Gap of a frustration-free condensate with 4 modes

N bosons with annihilators a, b, c, d have the Hamiltonian H/N, where H = B₁†B₁ + B₂†B₂ + B₃†B₃ + B₄†B₄ + B₅†B₅ + B₆†B₆ and
B₁ = a² − bd
B₂ = ab − bc
B₃ = ac − ad
B₄ = ad − d²
B₅ = b² − c²
B₆ = bc − cd
Bound the least nonzero level Δ as N → ∞.

All bounds are rounded outwards (lower ones down, upper ones up). The percentage width comes from the printed bounds.

H is a sum of positive terms hᵢⱼ, one for each pair of particles. On monomials in the creation operators it acts by differentiation, and is an integer matrix. Two particles: H = [[2,−1], [−2,1]] on a²,bd; H = [[1,−1,0], [−1,2,−1], [0,−1,1]] on ab,bc,cd; H = [[1,−1,0], [−1,2,−2], [0,−1,2]] on ac,ad,d²; H = [[2,−2], [−2,2]] on b²,c². So a pair term has norm 4.

Upper bounds. A condensate φ on which every B vanishes has zero energy. Move one boson to an eigenvector of the weighted sum of ∇B∇Bᵀ/|φ|². That state is an eigenstate of H/N up to an error of order 1/√N, so each nonzero eigenvalue x is at least Δ. For example, by amplitudes a:b:c:d,
1:1:1:1 has [[6,−2,−1,−3], [−2,6,−4,0], [−1,−4,6,−1], [−3,0,−1,4]]/4, x(x − 2)(16x² − 56x + 37) = 0, so Δ ≤ (7 − 2√3)/4 ≤ 0.8840.

Lower bounds. H² sums products of pair terms that coincide (≥ 0), share one particle (T) or are disjoint (R ≥ 0). If T + tR ≥ κH for n particles and some fixed t, averaging over the n-subsets of N particles gives T + tR(n − 3)/(N − 3) ≥ κH(N − 2)/(n − 2). For large N the left side is at most H², so Δ ≥ κ/(n − 2).

Lower bounds on Δ as n grows. Knabe's version uses only the n-particle gap ε and the pair term's norm, and the other columns are κ/(n − 2):
n | largest matrix | gap ε of H ≥ | Knabe (ε − 4)/(n − 2) | t = 0 | t = 1 | t = 100 | seconds
3 | 20 | 0.4364 | none | fails (≈ −1.9) | fails (≈ −1.9) | fails (≈ −1.9) | 0.02
4 | 35 | 1.687 | none | fails (≈ −1.0) | fails (≈ −0.56) | 0.767 | 0.03
5 | 56 | 2.955 | none | fails (≈ −0.53) | 0.117 | 0.867 | 0.04
7 | 120 | 4.809 | 0.1618 | fails (≈ −0.032) | 0.495 | 0.8764 | 0.06
10 | 286 | 7.502 | 0.437 | 0.274 | 0.648 | 0.8798 | 0.4

So 0.8798 ≤ Δ ≤ 0.8840, a width of 0.48% of the upper bound. A worst state (uncertified) at n = 10, t = 100 has mean composition 23:25:25:27%, against 25:25:25:25% for the best condensate above.